⁵⁹Cu in the f7/2–p3/2 shell model with a contact force, spin 1/2

⁵⁹Cu is modelled as nine protons and ten neutrons outside an inert ⁴⁰Ca core, in the finite basis of the orbits 0f7/2 and 1p3/2 at ε = 0 and 2.1 MeV. They interact only through the contact force −C b³ δ(r₁ − r₂), for oscillator orbitals of length b, with C = 100 MeV for pairs of isospin 0 and 60 MeV for isospin 1. Bound E, the lowest of the 69 levels with spin I = 1/2.

Bounds are rounded outwards (lower ones down, upper ones up). Gaps come from the printed numbers, and each set of other percentages is rounded to sum to 100%, counting any unlisted rest.

Diagonal elements of the interaction V, in MeV:
f7/2–f7/2, J = 0…7: −2.92, −2.55, −0.69, −1.20, −0.34, −1.14, −0.17, −1.98
f7/2–p3/2, J = 2…5: −0.94, −1.04, −0.09, −1.83 (T = 0) and −0.84, 0, −0.26, 0 (T = 1)
p3/2–p3/2, J = 0…3: −2.16, −2.16, −0.43, −2.16
Between J = 0 pairs in f7/2, p3/2, V ≈ [−2.92, −1.16; −1.16, −2.16].

Average over all determinants of protons (f7/2)⁸ (p3/2)¹, neutrons (f7/2)⁸ (p3/2)². Pair counts times means of the unrounded V, isospin 0 then 1, are 36·(−1.6214) + 84·(−0.4169) for f7/2–f7/2, 12·(−1.0268) + 36·(−0.2054) for f7/2–p3/2 and 1.25·(−2.1608) + 1.75·(−0.7203) for p3/2–p3/2. With Σε = 6.3, this centroid, taken without regard to spin, is −110.77.

H is the sum over 171 pairs of V + (ε₁ + ε₂)/18, whose lowest eigenvalues, with their (J, T), are at least −3.686 (0, 1), −3.353 (1, 0), −2.504 (3, 0) and −2.296 (5, 0). So E ≥ 171·(−3.686) ≥ −630.31. By Sasaki's bound one pair state holds at most (19 − 1)/2 = 9 pairs, so filling the multiplets gives E ≥ 27·(−3.686) + 27·(−3.353) + 63·(−2.504) + 54·(−2.296) ≥ −471.79.

Minimizing ⟨H⟩ over two-body density matrices that obey necessary conditions gives a lower bound. Coupled to good angular momentum, the matrix has 30 entries, with ⟨I²⟩ = 3/4 and ⟨T²⟩ ≥ 3/4. D, Q and G require ⟨O†O⟩ ≥ 0 for O = aa, a†a† and a†a, and T1 and T2 require ⟨O†O + OO†⟩ ≥ 0 for a†a†a† and a†a†a, in blocks labelled by the rank and isospin of O. Where a row's optimum clearly violates a block not yet imposed, one is named.
conditions | blocks, largest size | E ≥ | gap | violated eigenvalue | time
D | 12, 3 | −455.77 | 9159% | G(1, 0): −22 | 10 ms
DQ | 24, 3 | −124.62 | 351% | G(3, 0): −0.65 | 20 ms
DG | 28, 4 | −122.24 | 288% | Q(3, 0): −0.22 | 20 ms
DQG | 40, 4 | −116.13 | 126% | T2(1/2, 1/2): −0.058 | 30 ms
+T1 | 58, 12 | −116.13 | 126% | T2(1/2, 1/2): −0.058 | 60 ms
+T2 | 79, 34 | −115.33 | 104% | – | 0.2 s
From above, diagonalization (1,362 states, 0.6 s) gives −111.41. So −115.33 ≤ E ≤ −111.41 MeV, with the lower bound from the +T2 row, whose own certificate isn't printed. Gaps to that upper bound are shares of 3.76 MeV, the depth of V's lowest eigenvalue.

In the trial state, the DQG certificate's squares make up its gap of 4.72 MeV (G 88%, Q 12%). Of its 16 G blocks, these matter most. Listed, from unrounded values, are the lowest eigenvalue at the DQ optimum, the MeV lost if the block is dropped, its squares' value in the trial state, and the main transitions in its leading square.
block | eigenvalue | loss | value | transitions
(3, 0) | −0.65 | 0.86 | 3.03 | 59% f7/2→f7/2, 41% p3/2→p3/2
(2, 0) | −0.28 | 0.73 | 0.24 | 85% p3/2→f7/2, 14% f7/2→p3/2
(1, 0) | −0.34 | 0.59 | 0.07 | 52% f7/2→f7/2, 48% p3/2→p3/2
(4, 0) | −0.28 | 0.14 | 0.40 | 87% p3/2→f7/2, 12% f7/2→p3/2
(5, 0) | −0.24 | 0.099 | 0.39 | 67% p3/2→f7/2, 28% f7/2→f7/2, 5% f7/2→p3/2
(0, 1) | −0.04 | 0.028 | 0.03 | 95% f7/2→f7/2, 5% p3/2→p3/2

The orbits' occupations (uncertified), and the number of pairs in the fullest J = 0 isotriplet:
optimum | f7/2 | p3/2 | pairs
DQ | 14.20 | 4.80 | 7.21
DQG | 15.09 | 3.91 | 3.68
+T1 | 15.09 | 3.91 | 3.68
+T2 | 15.42 | 3.58 | 3.29
diagonalization | 15.78 | 3.22 | 2.96

The lowest level of each of these spins, with the same H, has these two lower bounds and upper bound:
I | DQG | +T2 | E ≤
1/2 | −116.13 | −115.33 | −111.41
3/2 | −116.01 | −115.18 | −113.68
5/2 | −115.80 | −114.86 | −111.39
7/2 | −115.43 | −114.38 | −111.34
9/2 | −114.90 | −113.75 | −109.06
11/2 | −114.22 | −112.96 | −109.11
13/2 | −113.38 | −112.00 | −106.20
These figures can't order I = 1/2, 5/2, 7/2 or 9/2 against I = 3/2. Above the I = 3/2 level, I = 11/2 lies at 0.72 to 6.07 and I = 13/2 lies at 1.68 to 8.98 MeV.